Is there a gap in a qubit chain with the moves 001 ↔ 010 and 011 ↔ 101?

Each site of an infinite chain has the states |0⟩, |1⟩, and H = Σhᵢ, where hᵢ acts on 3 consecutive sites as P₁ + P₂ + P₃, with orthogonal projectors on
P₁: |001⟩ − |010⟩
P₂: 3|011⟩ − 2|101⟩
P₃: |100⟩
Bound Δ, the infimum of the positive spectrum over all finite defects and domain walls between zero-energy states.

All bounds are rounded outwards (lower ones down, upper ones up). The percentage width comes from the printed bounds, as does the percentage after “at least”, which is rounded down.

The moves conserve the count N(1). Up to period 3, the repeating patterns on which no term acts are 0 and 1.

Upper bounds. H maps a finite defect in such patterns only to other shapes and positions of it, and any positive level among these is at least Δ (z is the Bloch phase per step, tried at ±1). A search of hundreds of defects for low levels gave these examples:
- …111 000… cannot move. On it H = 1.
- …111 0 111… only hops, in steps of 1. On it 13H = 13 − 6z − 6z⁻¹. At z = 1 this is 1/13.

On 4 sites, h₁+h₂ splits the strings on which it acts into connected classes:
0001 0010 0100: [[1,−1,0], [−1,2,−1], [0,−1,3]]/2, characteristic polynomial (x − 1)(4x² − 8x + 1), eigenvalues (2 − √3)/2, 1, (2 + √3)/2
0011 0101: [[31,−25], [−25,21]]/26, characteristic polynomial 26x² − 52x + 1, eigenvalues (26 − 5√26)/26, (26 + 5√26)/26
0110 1001 1010: [[18,0,−12], [0,39,−13], [−12,−13,21]]/26, characteristic polynomial (x − 1)(26x² − 52x + 9), eigenvalues (26 − √442)/26, 1, (26 + √442)/26
0111 1011 1101: [[9,−6,0], [−6,13,−6], [0,−6,4]]/13, eigenvalues 0, 7/13, 19/13
1000 (and 1 more with this spectrum): 1

On 5 sites, h₁+h₂+h₃ has these lowest classes:
00001 00010 00100 01000: [[1,−1,0,0], [−1,2,−1,0], [0,−1,4,−1], [0,0,−1,3]]/2, characteristic polynomial (x − 1)(2x³ − 8x² + 8x − 1), eigenvalues 0.145, 1, 1.40, 2.45
00011 00101 00110 01001 01010: [[31,−25,0,0,0], [−25,34,0,−13,0], [0,0,31,0,−25], [0,−13,0,52,−13], [0,0,−25,−13,34]]/26, characteristic polynomial (52x² − 130x + 33)(52x³ − 234x² + 267x − 35), eigenvalues 0.150, (65 − √2509)/52, 1.68, (65 + √2509)/52, …
00111 01011 01101 10011 10101: [[31,−25,0,0,0], [−25,39,−12,0,0], [0,−12,26,0,−12], [0,0,0,57,−25], [0,0,−12,−25,29]]/26, eigenvalues 0.143, 0.452, 1.20, 2.41, …
01110 10110 11001 11010: [[18,−12,0,0], [−12,26,0,−12], [0,0,39,−13], [0,−12,−13,21]]/26, characteristic polynomial 338x⁴ − 1352x³ + 1735x² − 766x + 81, eigenvalues 0.152, 0.615, 1.38, 1.85
01111 10111 11011 11101: [[9,−6,0,0], [−6,13,−6,0], [0,−6,13,−6], [0,0,−6,4]]/13, characteristic polynomial x(x − 1)(169x² − 338x + 97), eigenvalues 0, (13 − 6√2)/13, 1, (13 + 6√2)/13

A short certificate, checked exactly, is M = 0.12{h₁,h₂} + 0.25{h₂,h₃} + 0.4{h₃,h₄} + 0.23{h₄,h₅} + 0.2{h₁,h₃} + 0.55{h₂,h₄} + 0.25{h₃,h₅} + 0.55{h₁,h₄} + 0.45{h₂,h₅} + {h₁,h₅} + ΣᵢΣ_P aᵢ(P) Pᵢ ≥ 0, where h = ΣP:
projector | a₁, a₂, a₃, a₄, a₅ | 1 − Σa
P₁ | −0.15, 0.05, 0.4, 0.42, 0.22 | 0.06
P₂ | 0.06, 0.17, 0.3, 0.3, 0.11 | 0.06
P₃ | 0.1, 0.2, 0.4, 0.2, 0.04 | 0.06
The anticommutators have total weight 1 at each distance up to 4, as in H², and farther terms commute and have products ≥ 0. So the translates of M add up to at most H² − 0.06H, and Δ ≥ 0.06.

Lower bounds. Let εₘ be the least nonzero level of m consecutive terms with open ends. Terms more than 2 apart commute, so their products are ≥ 0, and ‖h‖ ≤ 1. Squaring the block and adding its translates, as Knabe did, then gives Δ ≥ (mεₘ − 2²)/(m − 2), which no length below makes positive. More flexibly, a semidefinite program makes Σᵢⱼhᵢhⱼ/(m − |i − j|) − γΣhᵢ/m + Y⊗1 − 1⊗Y ≥ 0 on the block, where Y acts on the excited states of m − 1 terms, within each class of strings that they connect. Over all translates Y cancels and only distant products are missing, so H² ≥ γH and Δ ≥ γ.
m | largest matrix | εₘ ≥ | in the class of | unknowns in Y | γ | seconds
3 | 5 | 0.1431 | 00111 | 20 | fails (≈ −0.13) | 0.03
4 | 9 | 0.1317 | 011110 | 69 | 0.0769230 | 0.07
5 | 14 | 0.1192 | 0111110 | – | not run | 0.02
6 | 28 | 0.1109 | 01111110 | – | not run | 0.04
7 | 48 | 0.1049 | 011111110 | – | not run | 0.07
8 | 90 | 0.1005 | 0111111110 | – | not run | 0.1
9 | 165 | 0.0971 | 01111111110 | – | not run | 0.5

What mattered at m = 4. Each version of that inequality is limited by a worst block state (uncertified), whose products at distance 0, 1, … add up to about the best γ, in units of its energy. With Y = 0 it has 20, 51, 25, 4% of its energy on successive terms, whereas Y forces equal shares.
version | % of its energy in the leading parts of h | products by distance | γ
Y = 0 | P₃: 39, P₂: 32, P₁: 29 | 1.000, −0.660, −0.677, 0.007 | none
no products beyond distance 2 | P₂: 49, P₁: 36, P₃: 15 | 1.0000, −0.6796, −0.2737 | 0.0467
full | P₂: 100 | 1.0000, −0.9231, ≈0, ≈0 | 0.0769230

So 0.0769230 ≤ Δ ≤ 1/13, a width of under 0.001% of the upper bound. The level ε₉ exceeds Δ by at least 26%.